Is there a gap in a qubit chain with the moves 001 ↔ 100 and 011 ↔ 101?

Each site of an infinite chain has the states |0⟩, |1⟩, and H = Σhᵢ, where hᵢ acts on 3 consecutive sites as 2P₁ + 3P₂ + P₃, with orthogonal projectors on
P₁: |001⟩ + 2|100⟩
P₂: |011⟩ − |101⟩
P₃: |110⟩
Bound Δ, the infimum of the positive spectrum over all finite defects and domain walls between zero-energy states.

All bounds are rounded outwards (lower ones down, upper ones up). The percentage width comes from the printed bounds, as does the percentage after “at least”, which is rounded down.

The moves conserve the count N(1). Up to period 3, the repeating patterns on which no term acts are 0 and 1.

Upper bounds. H maps a finite defect in such patterns only to other shapes and positions of it, and any positive level among these is at least Δ (z is the Bloch phase per step, tried at ±1). A search of hundreds of defects for low levels gave these examples:
- …111 0 111… only hops, in steps of 1. On it 2H = 8 − 3z − 3z⁻¹. At z = 1 this is 1.
- …000 1 000… only hops, in steps of 2. On it 5H = 10 + 4z + 4z⁻¹. At z = −1 this is 2/5.

On 4 sites, h₁+h₂ splits the strings on which it acts into connected classes:
0001 0100 (and 1 more with this spectrum): [[2,4], [4,8]]/5, eigenvalues 0, 2
0011 0101 1001 1100: [[19,−15,8,0], [−15,15,0,0], [8,0,20,8], [0,0,8,26]]/10, characteristic polynomial 25x⁴ − 200x³ + 504x² − 391x + 6, eigenvalues 0.0157, 1.45, 2.92, 3.61
0110 1010: [[5,−3], [−3,3]]/2, characteristic polynomial 2x² − 8x + 3, eigenvalues (4 − √10)/2, (4 + √10)/2
0111 1011 1101: [[3,−3,0], [−3,6,−3], [0,−3,5]]/2, characteristic polynomial 4x³ − 28x² + 45x − 9, eigenvalues 0.233, 2.05, 4.72
1110: 1

On 5 sites, h₁+h₂+h₃ has these classes:
00001 00100 10000: [[2,4,0], [4,10,4], [0,4,8]]/5, eigenvalues 0, 6/5, 14/5
00010 01000: [[2,4], [4,8]]/5, eigenvalues 0, 2
00011 00101 01001 01100 10001 10100: [[19,−15,8,0,0,0], [−15,19,0,0,8,0], [8,0,20,8,0,0], [0,0,8,41,0,−15], [0,8,0,0,20,8], [0,0,0,−15,8,31]]/10, eigenvalues 0.0164, 1.40, 1.55, 2.94, …
00110 01010 10010 11000: [[29,−15,8,0], [−15,15,0,0], [8,0,20,8], [0,0,8,26]]/10, characteristic polynomial 50x⁴ − 450x³ + 1313x² − 1355x + 354, eigenvalues 0.389, 1.45, 3.03, 4.13
00111 01011 01101 10011 10101 11001 11100: [[19,−15,0,8,0,0,0], [−15,30,−15,0,0,0,0], [0,−15,40,0,−15,0,0], [8,0,0,35,−15,8,0], [0,0,−15,−15,30,0,0], [0,0,0,8,0,30,8], [0,0,0,0,0,8,26]]/10, eigenvalues 0.471, 0.923, 1.97, 3.30, …
01110 10110 11010: [[5,−3,0], [−3,8,−3], [0,−3,5]]/2, eigenvalues 1, 5/2, 11/2
01111 10111 11011 11101: [[3,−3,0,0], [−3,6,−3,0], [0,−3,8,−3], [0,0,−3,5]]/2, characteristic polynomial 2x⁴ − 22x³ + 74x² − 81x + 18, eigenvalues 0.295, 1.56, 3.42, 5.72
11110: 1

Lower bounds. Let εₘ be the least nonzero level of m consecutive terms with open ends. Terms more than 2 apart commute, so their products are ≥ 0, and ‖h‖ ≤ 3. Squaring the block and adding its translates, as Knabe did, then gives Δ ≥ (mεₘ − 2² × 3)/(m − 2), which no length below makes positive. More flexibly, a semidefinite program makes Σᵢⱼhᵢhⱼ/(m − |i − j|) − γΣhᵢ/m + Y⊗1 − 1⊗Y ≥ 0 on the block, where Y acts on the excited states of m − 1 terms, within each class of strings that they connect. Over all translates Y cancels and only distant products are missing, so H² ≥ γH and Δ ≥ γ.
m | largest matrix | εₘ ≥ | in the class of | unknowns in Y | γ | seconds
3 | 7 | 0.0164 | 00011 | 22 | fails (≈ −0.57) | 0.02
4 | 13 | 0.0168 | 000011 | 80 | 0.316 | 0.05
5 | 24 | 0.0166 | 0000011 | 283 | 0.399999 | 0.08
6 | 46 | 0.0165 | 00000011 | – | not run | 0.01
7 | 86 | 0.0165 | 000000011 | – | not run | 0.03
8 | 166 | 0.0164 | 0000000011 | – | not run | 0.06
9 | 314 | 0.0164 | 00000000011 | – | not run | 0.2

What mattered at m = 5. Each version of that inequality is limited by a worst block state (uncertified), whose products at distance 0, 1, … add up to about the best γ, in units of its energy. With Y = 0 it has 2, 2, 31, 18, 47% of its energy on successive terms, whereas Y forces equal shares.
version | % of its energy in the leading parts of h | products by distance | γ
Y = 0 | P₂: 78, P₃: 14, P₁: 8 | 2.633, −0.622, −2.815, 0.104, 0.039 | none
no products beyond distance 2 | P₂: 83, P₁: 10, P₃: 7 | 2.7617, −1.2743, −1.4846 | 0.00280
full | P₁: 100 | 2.000, ≈0, −1.600, ≈0, ≈0 | 0.399999

So 0.399999 ≤ Δ ≤ 2/5, a width of under 0.001% of the upper bound. The level ε₉ ≤ 0.0165, with ≈0, ≈0, <1, <1, <1, 4, 7, 70, 19% of its energy on successive terms, lies at least 95% below Δ: the ends put it inside the bulk gap.